Building the Kantorovich potential of three electrons on 8 sites of a face-centred cubic lattice

A finite lattice model has three electrons, at most one per site. With coordinates in units of 1/√2, the sites are A (2,0,0), B (3,3,0), C (1,0,1), D (3,2,1), E (0,0,2), F (2,0,2), G (3,1,2), H (3,0,3). The softened Coulomb pair energy 120/(r + 2) is rounded to w = 40, 35, 32, 30, 28, 26, 24, 23 at squared distances r² = 1, 2, 3, 4, 5, 7, 9, 11. The mean occupations are ρ = A 0.3, B 0.5, C 0.4, D 0.4, E 0.5, F 0.3, G 0.3, H 0.3. A plan is a mixture of configurations (lists of occupied sites) with these means, and V is the least mean repulsion of any plan. No quantum state with these occupations has less.

The pair energies are
   B  C  D  E  F  G  H
A 28 40 32 30 35 32 28
B    26 40 23 26 30 24
C       30 40 40 32 30
D          26 32 40 30
E             35 28 28
F                40 40
G                   40

Given any potential u on the sites, call a configuration's repulsion minus its sum of u its net energy. If c is the lowest of the 56 net energies, averaging gives V ≥ c + Σ u_i ρ_i. Start from the Hartree potential Σ_{j≠i} w_ij ρ_j, rounded: u = A 86, B 70, C 88, D 85, E 74, F 94, G 91, H 82. The lowest is ADF, with c = 99 − 86 − 85 − 94 = −166, so V ≥ −166 + 247.1 = 81.1.

If every lowest configuration has at most k electrons in a set S, but ρ(S) > k, raising u on S by δ gains δ(ρ(S) − k), until a fuller configuration ties. Each step scans many sets for an S with a large gain. It lists the configurations that are lowest, then one that ties with them soonest and its present net energy. A site written twice counts double, and is raised by 2δ.
1. S = BE has ρ = 1 but gets none from ADF. ABF has 1 there, at 89 − 86 − 70 − 94 = −161, so δ = 5. Now u = (86, 75, 88, 85, 79, 94, 91, 82), c = −166, V ≥ 86.1.
2. S = BDEH has ρ = 1.7 but gets 1 from ABF, ADF, AEG, BCG. BCH has 2 there, at 80 − 75 − 88 − 82 = −165, so δ = 1. Now u = (86, 76, 88, 86, 80, 94, 91, 83), c = −167, V ≥ 86.8.
3. S = ABCDE has ρ = 2.1 but gets 2 from ABF, ADF, AEG, BCG, BCH, CDH, DEF. ADE has 3 there, at 88 − 86 − 86 − 80 = −164, so δ = 3. Now u = (89, 79, 91, 89, 83, 94, 91, 83), c = −173, V ≥ 87.1.
4. S = ABBDDEFGGHH has ρ = 4.1 but gets 4 from ABF, ADE, ADF, AEG, BCG, BCH, CDH, DEF. BEG has 5 there, at 81 − 79 − 83 − 91 = −172, so δ = 1. Now u = (90, 81, 91, 91, 84, 95, 93, 85), c = −177, V ≥ 87.2.

The lowest configurations can now be mixed into ρ, and such a plan attains the bound:
probability | configuration | repulsion | sum of u
0.3 | BCH | 26 + 24 + 30 = 80 | 257
0.2 | DEF | 26 + 32 + 35 = 93 | 270
0.1 | ADE | 32 + 30 + 26 = 88 | 265
0.1 | ADF | 32 + 35 + 32 = 99 | 276
0.1 | AEG | 30 + 32 + 28 = 90 | 267
0.1 | BCG | 26 + 30 + 32 = 88 | 265
0.1 | BEG | 23 + 30 + 28 = 81 | 258
Hence V = 0.3·80 + 0.2·93 + 0.1·88 + 0.1·99 + 0.1·90 + 0.1·88 + 0.1·81 = 87.2, which is 36.57 below the mean field, Σ_{i<j} w_ij ρ_i ρ_j = 123.77. Relative to that 36.57, the gap was 17% initially, 3.0% after step 1, 1.1% after step 2 and 0.27% after step 3.

Since c doesn't depend on ρ, the same u is a tangent bound for every other density:
charge moved | tangent bound | exact | an optimal plan
0.1 from H to C | 87.2 + 0.1·6 = 87.8 | 88 | 0.2 ADE + 0.2 BCG + 0.2 BCH + 0.2 DEF + 0.1 AEG + 0.1 BCF
0.2 from E to H | 87.2 + 0.2·1 = 87.4 | 87.9 | 0.3 BCH + 0.2 ADF + 0.1 AEG + 0.1 BEG + 0.1 BFG + 0.1 CDH + 0.1 DEH
0.2 from F to B | 87.2 − 0.2·14 = 84.4 | 85.2 | 0.3 ADE + 0.3 BCH + 0.2 BEG + 0.1 BCG + 0.1 BDF
0.4 from C to F | 87.2 + 0.4·4 = 88.8 | 90.4 | 0.2 ABF + 0.2 BFG + 0.2 DEF + 0.2 DEH + 0.1 AEG + 0.1 BFH